Sharing the kinetic energy among the terms of the potential −10/r + r^(3/2)

In the continuum in three dimensions, H = −∇² + V(r) (ħ = 1, mass ½), with V(r) = −10/r + r^(3/2). Bound the lowest level E for ℓ = 1, ℓ = 3 and ℓ = 5 by splitting H into two one-term problems. Errors, in brackets, are relative to the kinetic energy.

Bounds are rounded outwards (lower ones down, upper ones up), and the scaled levels ε are rounded down. Errors come from the printed numbers.

Give each term a share x of T = −∇². The lowest level of a sum is at least the sum of the lowest levels, which by scaling are 100ε/x for −10/r and x^(3/7) ε for r^(3/2). Each ε is the level for coefficients of unit size. It depends on λ, where the centrifugal term is (λ² − ¼)/r². For −1/r, ε = −1/(1 + 2λ)². Validated node counts bound ε from below in the other cases. The best shares make ⟨T⟩ equal in the pieces' own ground states. Next, λ²/r² can have its own shares y, so that a piece's kinetic part is proportional to x(−d²/dr² − 1/(4r²)) + yλ²/r², and its own λ is λ√(y/x). The best y make the pieces agree on ⟨1/r²⟩ too. Moments are uncertified, as is a piece's slack, which is its energy in the true state minus its lowest level. Errors are measured from the middle of the true level's interval.

For ℓ = 1, λ = 1.5, and the true level has −5.27441 < E < −5.27440, ⟨T⟩ ≈ 7.53 and ⟨1/r²⟩ ≈ 2.46. With ε = −0.0625 and 4.25082, equal shares give −12.500 + 3.158, or E ≥ −9.35 (54%), and ⟨T⟩ ≈ 25.0 and 2.71. Shares 0.9152 and 0.0848 give −6.8291 + 1.4764, or E ≥ −5.353 (1.0%), with ⟨T⟩ ≈ 7.46 and 7.46, and ⟨1/r²⟩ ≈ 2.49 and 2.04. With both kinds of share:
term | x | y | own λ | ε | level | ⟨1/r²⟩ | share of slack
−10/r | 0.82 | 0.9432 | 1.6087 | −0.0562204 | −6.8561 | 2.46 | 22%
r^(3/2) | 0.18 | 0.0568 | 0.84261 | 3.24955 | 1.5583 | 2.46 | 78%
This sums to E ≥ −5.298 (0.31%), so y removes 70% of the error. The radial function r exp(−½r/b) has ⟨H⟩ ≈ 0.25/b² − 2.5/b + 11.9952b^(3/2). At b = 0.182 that is 7.5474 − 13.7363 + 0.9314, so E ≤ −5.257 (0.23%). The radial function r exp(−½(r/b)^1.1) has ⟨H⟩ ≈ 0.391762/b² − 3.126433/b + 8.29805b^(3/2). At b = 0.228 that is 7.53620 − 13.71243 + 0.90340, so E ≤ −5.2728 (0.021%).

For ℓ = 3, λ = 3.5, and the true level has 2.27496 < E < 2.27497, ⟨T⟩ ≈ 4.90 and ⟨1/r²⟩ ≈ 0.332. With ε = −0.015625 and 7.10007, equal shares give −3.125 + 5.275, or E ≥ 2.15 (2.6%), and ⟨T⟩ ≈ 6.25 and 4.52. Shares 0.565 and 0.435 give −2.7655 + 4.9697, or E ≥ 2.204 (1.4%), with ⟨T⟩ ≈ 4.89 and 4.90, and ⟨1/r²⟩ ≈ 0.350 and 0.315. With both kinds of share:
term | x | y | own λ | ε | level | ⟨1/r²⟩
−10/r | 0.31 | 0.612 | 4.9177 | −0.00851743 | −2.74756 | 0.333
r^(3/2) | 0.69 | 0.388 | 2.6246 | 5.88177 | 5.01699 | 0.333
This sums to E ≥ 2.2694 (0.11%), so y removes 92% of the error. The radial function r³ exp(−½(r/b)^1.4) has ⟨H⟩ ≈ 1.3923298/b² − 2.930648/b + 7.38493b^(3/2). At b = 0.533 that is 4.901034 − 5.498402 + 2.873672, so E ≤ 2.2764 (0.029%).

For ℓ = 5, λ = 5.5, and the true level has 6.182530 < E < 6.182531, ⟨T⟩ ≈ 5.39 and ⟨1/r²⟩ ≈ 0.156. With ε = −1/144 and 9.76623, equal shares give −1.389 + 7.256, or E ≥ 5.86 (6.0%), and ⟨T⟩ ≈ 2.78 and 6.22. Shares 0.359 and 0.641 give −1.9344 + 8.0715, or E ≥ 6.137 (0.84%), with ⟨T⟩ ≈ 5.39 and 5.40, and ⟨1/r²⟩ ≈ 0.163 and 0.152. With both kinds of share:
term | x | y | own λ | ε | level | ⟨1/r²⟩
−10/r | 0.15 | 0.386 | 8.8229 | −0.00287634 | −1.91756 | 0.155
r^(3/2) | 0.85 | 0.614 | 4.6745 | 8.6826 | 8.09843 | 0.156
This sums to E ≥ 6.1808 (0.032%), so y removes 96% of the error. The radial function r⁵ exp(−½(r/b)^1.6) has ⟨H⟩ ≈ 3.045019/b² − 2.882905/b + 7.102672b^(3/2). At b = 0.752 that is 5.384611 − 3.833650 + 4.631786, so E ≤ 6.18275 (0.0041%).